Exactly solvable pieces for the spin-3/2 Heisenberg model on the stacked martini lattice, J = (1, −1, 1/3, 2/3)

Spins 3/2 sit on the infinite stacked martini lattice (identical layers directly above each other). Its 3D cell has four sites (A1 to A3, B), and B(0,−1,0) is B shifted by (0,−1,0) cells. Each cell's ten bonds form four symmetry classes:
class 1, J₁ = 1: A1–A2, A1–A3, A2–A3 (in a layer, making triangles)
class 2, J₂ = −1: A1–B(0,−1,0), A2–B(−1,0,0), A3–B (in a layer, making three-arm stars)
class 3, J₃ = 1/3: A1–A1(0,0,1), A2–A2(0,0,1), A3–A3(0,0,1) (between layers, making chains)
class 4, J₄ = 2/3: B–B(0,0,1) (between layers, making chains)
H = Σ J Sᵢ·Sⱼ counts each bond once, with ħ = 1. Bound the ground-state energy per site, e.

Decimal bounds are rounded outwards (lower ones down, upper ones up). Gaps and percentages come from the printed numbers.

Let cₖ be the mean of ⟨S·S⟩ over class k. The classes have 3/4, 3/4, 3/4 and 1/4 bonds per site, so e = (3/4)c₁ − (3/4)c₂ + (1/4)c₃ + (1/6)c₄. An operator inequality on a small piece, averaged over its symmetry copies, constrains c₁, c₂, c₃ and c₄ in any state. Minimizing e under such constraints gives a lower bound. A piece's sites are numbered as listed, and a sum of spins shares its letter with its quantum number.

Single bonds allow −15/4 ≤ c₁, c₂, c₃, c₄ ≤ 9/4, so e ≥ −97/16, with the optimum c = (−15/4, 9/4, −15/4, −15/4).

Stars.
(a) On the two-arm star {A1, A2, A3}, K = S₂+S₃ and T = S₁+K give S₁·K = (1/2)T(T+1) − (1/2)K(K+1) − 15/8, with minimum −6 at (K, T) = (3, 3/2) (next −9/2 at (2, 1/2), then −7/2 at (3, 5/2)). Its two bonds of class 1 give 2c₁ ≥ −6, which the last optimum's −15/2 violates.
(b) The two-arm star {B, B(0,0,1), B(0,0,−1)} has the levels of (a). Its two bonds of class 4 give 2c₄ ≥ −6, which the last optimum's −15/2 violates.
(c) On the three-arm star {A1, A2, A3, A1(0,0,1)}, K = S₂+S₃+S₄ and T = S₁+K give S₁·K = (1/2)T(T+1) − (1/2)K(K+1) − 15/8, with minimum −33/4 at (K, T) = (9/2, 3) (next −27/4 at (7/2, 2), then −21/4 at (5/2, 1)). Its bonds 1–2, 1–3 (class 1) and 1–4 (class 3) give 2c₁ + c₃ ≥ −33/4, which the last optimum's −45/4 violates.
By c₂ ≤ 9/4, (a), (b) and (c), e = (3/4)(−c₂) + (1/8)(2c₁) + (1/12)(2c₄) + (1/4)(2c₁ + c₃) ≥ −27/16 − 3/4 − 1/2 − 33/16 = −5, now at c = (−3, 9/4, −9/4, −3).

Simplices.
(d) On the triangle {A1, A2, A3}, T = S₁+S₂+S₃ gives S₁·S₂ + S₁·S₃ + S₂·S₃ = (1/2)T(T+1) − 45/8, with minimum −21/4 at T = 1/2 (next −15/4 at 3/2, then −5/4 at 5/2). Its three bonds of class 1 give 3c₁ ≥ −21/4, which the last optimum's −9 violates.
The new optimum also rests on a piece of an earlier kind.
(e) The two-arm star {A1, A1(0,0,1), A1(0,0,−1)} has the levels of (a). Its two bonds of class 3 give 2c₃ ≥ −6, which the last optimum's −9/2 satisfies.
By c₂ ≤ 9/4, (e), (b) and (d), e = (3/4)(−c₂) + (1/8)(2c₃) + (1/12)(2c₄) + (1/4)(3c₁) ≥ −27/16 − 3/4 − 1/2 − 21/16 = −17/4, now at c = (−7/4, 9/4, −3, −3).

Complete multipartite pieces gain nothing, as c = (−7/4, 9/4, −3, −3) still satisfies both inequalities kept for these pieces: 2c₁ + 2c₃ ≥ −12, from equal weights on the square {A1, A2(0,0,1), A2, A1(0,0,1)} (opposite corners first); and 2c₂ + c₃ + c₄ ≥ −12, from equal weights on the square {A1, B(0,−1,1), A1(0,0,1), B(0,−1,0)} (opposite corners first).

Pieces with weighted inner bonds.
(f) On the 5-site piece {A1, A1(0,0,1), A1(0,0,−1), A2, A3}, K = S₄+S₅, L = S₂+S₃+K and T = S₁+L give 4S₁·L + 3S₄·S₅ = 2T(T+1) − 2L(L+1) + (3/2)K(K+1) − 75/4, with minimum −153/4 at (K, L, T) = (1, 4, 5/2) and (2, 5, 7/2) (next −141/4 at (0, 3, 3/2) and (3, 6, 9/2)). Its bonds 1–4, 1–5, 4–5 (class 1) and 1–2, 1–3 (class 3), counted with their weights, give 11c₁ + 8c₃ ≥ −153/4, which the last optimum's −173/4 violates.
By c₂ ≤ 9/4, (b), (d) and (f), e = (3/4)(−c₂) + (1/12)(2c₄) + (13/96)(3c₁) + (1/32)(11c₁ + 8c₃) ≥ −27/16 − 1/2 − 91/128 − 153/128 = −131/32, now at c = (−7/4, 9/4, −19/8, −3).

Trial states give upper bounds.
Point the spins in a plane, with A1 at 0°, A2 at 120°, A3 at 240°, B at 240°, and turn them by 120°, 240° and 180° per cell along the three axes. Then c₁ = (9/4)cos 120°, c₂ = (9/4)cos 0°, c₃ = (9/4)cos 180° and c₄ = (9/4)cos 180°, so e ≤ −111/32 = −3.46875.
Put A2 down and A1, A3 and B up, reversing with each step along the first or third axis. Then 2 of 3, 0 of 3, 3 of 3 and 1 of 1 bonds are antiparallel, so c = (−3/4, 9/4, −9/4, −9/4) and e ≤ −51/16 = −3.1875.
On each antiparallel bond, with i up and j down, now apply exp(−2iθ SˣᵢSʸⱼ), and write s = sin θ, u = cos θ. These gates commute, and a partner of spin S shortens a site's mean spin by u^(2S). Summing 2S over a site's partners gives m = 9 (A1, A3), 12 (A2) and 6 (B). With g = uᵐ⁻¹, a gated bond's ⟨S·S⟩ is multiplied by gᵢgⱼ + s(gᵢ + gⱼ), and any other's by u^(2S) for each partner that its ends don't share:
  c₁ = (3/4)u¹² − (3/2)u¹⁹ − (3/2)su⁸ − (3/2)su¹¹
  c₂ = (3/2)u¹⁵ + (3/4)u¹⁸
  c₃ = −(3/2)u¹⁶ − (3/4)u²² − 3su⁸ − (3/2)su¹¹
  c₄ = −(9/4)u¹⁰ − (9/2)su⁵
At s = 0.07, c ≈ (−0.90855, 2.16331, −2.46087, −2.50657) and e ≤ −3.3368.

Each row keeps the pieces above it, except in the last column. Gaps run from the exact fractions above to the −111/32 of the coplanar state, relative to its magnitude.
pieces added | inequalities kept for these pieces (the strongest for each left side) | e ≥ | gap | e ≥ from these and single bonds
single bonds | 8 | −6.0625 | 75% | −6.0625
stars | 20 | −5.0000 | 44% | −5.0000
simplices | 1 | −4.2500 | 23% | −4.5625
complete multipartite pieces | 2 | −4.2500 | 23% | −5.6875
pieces with weighted inner bonds | 32 | −4.0938 | 18% | −4.2625
The last column also rests on:
  5c₁ ≥ −39/4, from weights 2 (1–2, 1–3) and 1 (2–3) on the triangle {A1, A2, A3}
  11c₁ + 4c₃ ≥ −117/4, from weights 4 (1–2, 1–3, 1–4) and 3 (3–4) on the tailed triangle {A1, A1(0,0,1), A2, A3}
  for simplices, e = (3/4)(−c₂) + (1/4)c₃ + (1/6)c₄ + (1/4)(3c₁) ≥ −27/16 − 15/16 − 5/8 − 21/16 = −73/16
  for complete multipartite pieces, e = (1/2)c₁ + (3/4)(−c₂) + (1/6)c₄ + (1/8)(2c₁ + 2c₃) ≥ −15/8 − 27/16 − 5/8 − 3/2 = −91/16
  for pieces with weighted inner bonds, e = (3/4)(−c₂) + (1/6)c₄ + (1/80)(5c₁) + (1/16)(11c₁ + 4c₃) ≥ −27/16 − 5/8 − 39/320 − 117/64 = −341/80
Of the inequalities kept in all rows together, 45 aren't printed above, as no bound in the table needs them.

So −4.0938 ≤ e ≤ −3.4687. The coplanar state, with c = (−9/8, 9/4, −9/4, −9/4), leaves slack 0 in c₂ ≤ 9/4, 3/2 in (b), 15/8 in (d) and 63/8 in (f). Multiplied by 3/4, 1/12, 13/96 and 1/32, that is 0%, 20%, 41% and 39% of the gap of 5/8. With e ≤ −111/32, single bonds and the lettered inequalities force −1.750 ≤ c₁ ≤ −0.708; c₂ ≥ 1.416; −3.000 ≤ c₃ ≤ 0.125; −3.000 ≤ c₄ ≤ 0.750.